Casimir bounds for Fe₁₂ as a cuboctahedron

All 12 sites are Fe³⁺ (s = 5/2). H = Σ J Sᵢ·Sⱼ over 24 bonds (model values, cm⁻¹):
J = 50 on 2–8, 2–9, 5–6, 5–11, 6–11, 8–9
J = 10 on the path 1–2–…–5, 1–3, 1–6, 1–7, 3–5, 4–9, 4–10, 6–7, 7–8, 7–12, 8–12, 9–10, 10–11, 10–12, 11–12
Bound E₀, the lowest of its 2.2×10⁹ energies, by splitting H into solvable pieces.

Bounds, including those in the coupled state's steps, are rounded outwards (lower ones down, upper ones up). Gaps, the slack and its shares come from the printed numbers.

If H is a sum of pieces, E₀ is at least the sum of their lowest eigenvalues. S(A) sums the spins on the sites A, so S(A)² = Σ s(s+1) + 2Σ Sᵢ·Sⱼ. Two such spins of sizes a and b, coupled to c (written a ⊗ b → c), have S(A)·S(B) = [c(c+1) − a(a+1) − b(b+1)]/2. Images are under the 12 symmetries generated by (2 6)(3 7)(4 12)(5 8)(9 11) and (1 3)(4 7)(5 6)(8 9)(10 12).

Minimizing each bond, E₀ ≥ −18×10×(5/2)×(5/2 + 1) − 6×50×(5/2)×(5/2 + 1) = −4200. That would need S₁·S(2,3,6,7) = −4×8.75 = −35, below its minimum −27.5.

A star is a site with some of its neighbours. A linear program shares the couplings among stars:
  10 S₂·S(1,3,8,9) ≥ −10×(5/2)×(10 + 1) = −275 [6 images]
  5 S₁·S(3,7) ≥ −5×(5/2)×(5 + 1) = −75; likewise S₃·S(1,4), S₄·S(3,10), S₇·S(1,12), S₁₀·S(4,12) and S₁₂·S(7,10)
  15 S₂·S(8,9) ≥ −15×(5/2)×(5 + 1) = −225; likewise S₅·S(6,11), S₆·S(5,11), S₈·S(2,9), S₉·S(2,8) and S₁₁·S(5,6)
Pairs in several pieces get their full J: 2×5 = 10 on 1–3; 2×15 + 2×10 = 50 on 2–8 (and pairs equivalent by symmetry). So E₀ ≥ −6×275 − 6×75 − 6×225 = −3450. No weights do better: ⟨Sᵢ·Sⱼ⟩ = −6.25 on 1–2, 1–6, 2–3, 3–5, 4–5, 4–9, 6–7, 7–8, 8–12, 9–10, 10–11, 11–12; −7.5 on 1–3, 1–7, 2–8, 2–9, 3–4, 4–10, 5–6, 5–11, 6–11, 7–12, 8–9, 10–12 obeys all such inequalities at this energy. But it makes S(2,8,9)² = 26.25 + 2×(−3×7.5) = −18.75, below its minimum 0.75.

Adding triangles:
  5 S(1,2,3)² ≥ 5×(1/2)×(3/2) = 3.75; likewise S(1,6,7)², S(3,4,5)², S(4,9,10)², S(7,8,12)² and S(10,11,12)²
  25 S(2,8,9)² ≥ 25×(1/2)×(3/2) = 18.75; likewise S(5,6,11)²
Subtract the squares' s(s+1) terms, 240×8.75 = 2100. So E₀ ≥ 6×3.75 + 2×18.75 − 2100 = −2040. Bicliques such as S(1,5)·S(3,6) gain nothing.

S(A)², S(B)² and S(A)·S(B) commute, so mixed pieces are solvable too, bonded or not:
  −0.3 S₁·S(2,5,8,11,12) + 0.1 S(2,5,8,11,12)² is least at 5/2 ⊗ 7/2 → 6: −0.3×8.75 + 0.1×15.75 = −1.05 [12 images]
  −0.2 S(1,2,3)·S(4,9,10) + 0.1 S(1,2,3)² + 0.1 S(4,9,10)² is least at 1/2 ⊗ 1/2 → 1: −0.2×0.25 + 0.1×0.75 + 0.1×0.75 = 0.1 [6 images]
  −0.8 S(1,2,3)·S(5,6,11) + 0.25 S(1,2,3)² + 0.5 S(5,6,11)² is least at 1/2 ⊗ 1/2 → 1: −0.8×0.25 + 0.25×0.75 + 0.5×0.75 = 0.3625 [6 images]
  −1.1 S(1,3,4)·S(2,8,9) + 0.1 S(1,3,4)² + 1.85 S(2,8,9)² is least at 5/2 ⊗ 1/2 → 3: −1.1×1.25 + 0.1×8.75 + 1.85×0.75 = 0.8875 [12 images]
  2.2 S₁·S(2,3,6,7) + 0.4 S(2,3,6,7)² is least at 5/2 ⊗ 6 → 7/2: 2.2×(−17.5) + 0.4×42 = −21.7 [6 images]
  −0.1 S(1,10)·S(3,4,5) + 0.1 S(1,10)² + 0.05 S(3,4,5)² is least at 0 ⊗ 1/2 → 1/2: −0.1×0 + 0.1×0 + 0.05×0.75 = 0.0375 [6 images]
  10 S₂·S(1,3,8,9) + 2.1 S(1,3,8,9)² is least at 5/2 ⊗ 5 → 5/2: 10×(−15) + 2.1×30 = −87 [6 images]
Pairs in several pieces get their full J: 10 + 2.2 + 0.8 + 0.5 + 4×0.2 + 0.1 − 0.3 − 0.8 − 3×1.1 = 10 on 1–2; 4.2 + 2×2.2 + 0.5 + 6×0.2 + 0.1 − 2×0.1 − 0.2 = 10 on 1–3; 0.8 + 2×0.2 − 2×0.1 − 2×0.2 − 2×0.3 = 0 on 1–4; 4.2 + 0.8 − 0.1 − 0.2 − 2×0.3 − 0.8 − 3×1.1 = 0 on 1–5; 4.2 + 2×0.2 − 0.2 − 0.3 − 0.8 − 3×1.1 = 0 on 1–9; 2×0.2 − 2×0.2 = 0 on 1–10; 0.8 + 4×0.2 − 2×0.8 = 0 on 2–5; 2×10 + 4.2 + 6×3.7 + 3×1 + 4×0.2 − 0.2 = 50 on 2–8; 8×0.2 − 2×0.8 = 0 on 2–11 (and pairs equivalent by symmetry). Subtract the squares' s(s+1) terms, 155.4×8.75 = 1359.75. So E₀ ≥ −12×1.05 + 6×0.1 + 6×0.3625 + 12×0.8875 − 6×21.7 + 6×0.0375 − 6×87 − 1359.75 = −2010.9.

Any state's mean energy bounds E₀ from above. A collinear state with 2, 5, 7, 10 down frustrates 1–3, 1–6, 3–4, 4–9, 6–11, 8–9, 8–12, 11–12 and gives −4×312.5 − 12×62.5 + 6×62.5 + 2×312.5 = −1000. In a coupled state Sᵢ acts as gᵢS(A) (projection theorem), with g = 1 at first. Joining A to B adds the energy K times the product S(A)·S(B), where K = Σ J gᵢgⱼ over the bonds between them:
  S₂ with S₉, 5/2 ⊗ 5/2 → 2: product (6 − 8.75 − 8.75)/2 = −5.75, K = 50, energy −287.5; g scales by 1/2 and 1/2.
  S(2,9) with S₈, 2 ⊗ 5/2 → 1/2: product (0.75 − 6 − 8.75)/2 = −7, K = 2×50×(1/2) = 50, energy −350; g scales by (6 − 7)/0.75 = −4/3 and 7/3.
  S(2,8,9) with S₇, 1/2 ⊗ 5/2 → 2: product (6 − 0.75 − 8.75)/2 = −1.75, K = 10×(7/3) = 70/3, energy −245/6; g scales by (0.75 − 1.75)/6 = −1/6 and 7/6.
  S(2,7,8,9) with S₃, 2 ⊗ 5/2 → 9/2: product (24.75 − 6 − 8.75)/2 = 5, K = 10×(1/9) = 10/9, energy 50/9; g scales by (6 + 5)/24.75 = 4/9 and 5/9.
  S₁ with S(2,3,7,8,9), 5/2 ⊗ 9/2 → 2: product (6 − 8.75 − 24.75)/2 = −13.75, K = 10×(4/81) + 10×(5/9) + 10×(14/27) = 910/81, energy < −154.47; g scales by (8.75 − 13.75)/6 = −5/6 and 11/6.
  S₆ with S₁₁, 5/2 ⊗ 5/2 → 2: product (6 − 8.75 − 8.75)/2 = −5.75, K = 50, energy −287.5; g scales by 1/2 and 1/2.
  S(1,2,3,7,8,9) with S₁₀, 2 ⊗ 5/2 → 9/2: product (24.75 − 6 − 8.75)/2 = 5, K = 10×(22/243) = 220/243, energy 1100/243; g scales by (6 + 5)/24.75 = 4/9 and 5/9.
  S₅ with S(6,11), 5/2 ⊗ 2 → 1/2: product (0.75 − 8.75 − 6)/2 = −7, K = 2×50×(1/2) = 50, energy −350; g scales by (8.75 − 7)/0.75 = 7/3 and −4/3.
  S₄ with S(5,6,11), 5/2 ⊗ 1/2 → 2: product (6 − 8.75 − 0.75)/2 = −1.75, K = 10×(7/3) = 70/3, energy −245/6; g scales by (8.75 − 1.75)/6 = 7/6 and −1/6.
  S(1,2,3,7,8,9,10) with S(4,5,6,11), 9/2 ⊗ 2 → 5/2: product (8.75 − 24.75 − 6)/2 = −11, K > 11.1469, energy < −122.61; g scales by (24.75 − 11)/8.75 = 11/7 and −4/7.
  S(1…11) with S₁₂, 5/2 ⊗ 5/2 → 0: product (0 − 8.75 − 8.75)/2 = −8.75, K = 10×(484/729) + 10×(−484/2187) + 10×(55/63) + 10×(−4/63) > 12.521, energy < −109.55.
So E₀ ≤ −2×287.5 − 2×350 − 2×245/6 + 50/9 − 154.47 + 1100/243 − 122.61 − 109.55 < −1733.2, with S = 0.

method | certified E₀ | relative gap to −1835.2
24 bonds | ≥ −4200.0 | 129%
+ 132 stars | ≥ −3450.0 | 88%
+ 8 triangles | ≥ −2040.0 | 11%
+ 6 bicliques | ≥ −2040.0 | 11%
54 pieces as above | ≥ −2010.9 | 9.6%
best mixed pieces found on pairs, ≤ 6 connected sites, stars or bicliques (0.2 s) | ≥ −2005.3 | 9.3%
SDP, ⟨O†O⟩ ≥ 0 for O linear in the spins (9 moments, <0.1 s) | ≥ −2100.1 | 14%
SDP, O quadratic (223 moments, 0.2 s) | ≥ −1907.7 | 4.0%
collinear | ≤ −1000.0 | 46%
coupled | ≤ −1733.2 | 5.6%
matrix-product state (80 multiplets kept, S = 0, 3 s) | ≤ −1835.2 | 0

Uncertified ⟨Sᵢ·Sⱼ⟩, averaged over images, in the matrix-product state (coupled state in brackets): −2.56 (−0.39) on 1–2, −5.00 (−6.86) on 1–3, −4.09 (−4.25) on 2–8. The last split's slack, −1835.2 + 2010.9 = 175.7, divides among its pieces by how far their means in that state (from unrounded correlations) exceed their minima:
piece | mean | minimum | share with images
10 S₂·S(1,3,8,9) + 2.1 S(1,3,8,9)² | −78.6 | −87 | 29%
−1.1 S(1,3,4)·S(2,8,9) + 0.1 S(1,3,4)² + 1.85 S(2,8,9)² | 4.9 | 0.8875 | 27%
2.2 S₁·S(2,3,6,7) + 0.4 S(2,3,6,7)² | −18.3 | −21.7 | 12%
−0.3 S₁·S(2,5,8,11,12) + 0.1 S(2,5,8,11,12)² | 0.56 | −1.05 | 11%
−0.8 S(1,2,3)·S(5,6,11) + 0.25 S(1,2,3)² + 0.5 S(5,6,11)² | 2.8 | 0.3625 | 8%
−0.1 S(1,10)·S(3,4,5) + 0.1 S(1,10)² + 0.05 S(3,4,5)² | 2.2 | 0.0375 | 7%
−0.2 S(1,2,3)·S(4,9,10) + 0.1 S(1,2,3)² + 0.1 S(4,9,10)² | 1.7 | 0.1 | 5%
Rounding makes the shares total 99%.